Four spin-½ fermions in a double well, in one dimension

Four spin-½ fermions (ħ = m = 1) move in the continuum on the whole line, in the potential v(x) = −5/cosh²(x + 1) − 5/cosh²(x − 1). They have the Rydberg-dressed repulsion w(r) = 2/[1 + r⁶]. E is the lowest singlet, and E′ the lowest triplet.

Bounds, including those on v and orbital energies, are rounded outwards (lower ones down, upper ones up). Gaps come from the printed numbers.

Cutting the line at ±19 with Neumann conditions can only lower E, and v ≥ −0.001 outside. With one, two, three or four particles out there, their repulsion dropped and the rest bounded as below, the energy is at least −10.752 − 0.001 = −10.753, −8.276 − 2 × 0.001 = −8.278, −4.529 − 3 × 0.001 = −4.532 or −4 × 0.001 = −0.004. So a lower bound for |x| < 19 holds on the whole line, up to −10.753.

Inside the cuts, orbitals 1 to 5 have energies of at least −4.529, −3.871, −2.294, −1.114, −0.226. Dropping w gives E ≥ −2 × 4.529 − 2 × 3.871 = −16.800.

A preliminary trial state gives E ≤ −12.49. Bazley's inequality w ≥ P[P(w + c)⁻¹P]⁻¹P − c holds for any projection P and shift c > 0. If P keeps the orbital products with energy under the cutoff −12.49 + 6c, all others stay at or above −12.49, and a finite matrix gives the bound. Projected singly, the pairs in the orbitals (1,1,2,2), even or odd under exchange, would trade means for harmonic means:
pair | number | ⟨w⟩ | 1/⟨1/(w + 0.02)⟩ − 0.02
(1,1) even | 1 | 1.178 | 0.179
(1,2) odd | 3 | 0.972 − 0.616 ≈ 0.356 | 0.049
(1,2) even | 1 | 0.972 + 0.616 ≈ 1.588 | 0.597
(2,2) even | 1 | 0.946 | 0.065
First order is about −16.800 + 1.178 + 3 × 0.356 + 1.588 + 0.946 ≈ −12.020. The cutoff −12.37 keeps 21 singlets and gives −13.903. The best trial state's main configurations in the first eight orbitals have these uncertified weights.
orbitals | energy | in that matrix's lowest state | in the best trial state
(1,1,2,2) | −2 × 4.529 − 2 × 3.871 = −16.800 | 0.9137 | 0.8450
(1,2,2,3) | −4.529 − 2 × 3.871 − 2.294 = −14.565 | 0.0644 | 0.0917
(1,1,2,4) | −2 × 4.529 − 3.871 − 1.114 = −14.043 | 0.0199 | 0.0528
(1,1,3,3) | −2 × 4.529 − 2 × 2.294 = −13.646 | 0.0014 | 0.0029
(1,2,2,5) | −4.529 − 2 × 3.871 − 0.226 = −12.497 | 0.0006 | 0.0012
(2,3,3,4) | −3.871 − 2 × 2.294 − 1.114 = −9.573 | left out | 0.0009
(1,2,4,5) | −4.529 − 3.871 − 1.114 − 0.226 = −9.740 | left out | 0.0007
all others | – | under 0.0005 | 0.0048

Rayleigh–Ritz with walls at ±19 gives upper bounds, and gaps are relative to w's effect, 4.27.
c | cutoff | Neumann states | lower | upper | gap | time
0.02 | −12.37 | 21 | −13.91 | −12.49 | 33% | 0.19 s
0.2 | −11.29 | 53 | −12.95 | −12.49 | 11% | 0.26 s
0.5 | −9.49 | 165 | −12.67 | −12.51 | 3.7% | 0.44 s
0.7 | −8.29 | 408 | −12.612 | −12.527 | 2.0% | 0.76 s
1 | −6.49 | 1385 | −12.575 | −12.530 | 1.1% | 4.2 s
So −12.575 ≤ E ≤ −12.530. Removing particles in turn (the least spin is lowest, by Lieb–Mattis) leaves three particles in [−10.752, −10.730], costing 1.778 to 1.845, then two particles in [−8.2747, −8.2728], costing 2.4553 to 2.4792, then one particle in [−4.52846, −4.52845], costing 3.74434 to 3.74625.

The same method encloses the other states.
state | bound without w (inside the cuts) | main orbitals and weight | lower | upper | minus E
lowest triplet | −15.223 | (1,1,2,3), 72% | −11.41 | −11.27 | [1.120, 1.305]
lowest quintet | −11.808 | (1,2,3,4), 57% | −9.62 | −9.37 | [2.910, 3.205]
The ratio of the quintet's excitation energy to the triplet's lies in [2.22, 2.87].

Other repulsions give:
w | E | E′ − E
0.2/[1 + r⁶] | [−16.3296, −16.3269] | [1.5569, 1.5634]
0.5/[1 + r⁶] | [−15.653, −15.642] | [1.517, 1.544]
1/[1 + r⁶] | [−14.576, −14.552] | [1.387, 1.500]
3/[1 + r⁶] | [−10.98, −10.68] | [0.44, 1.15]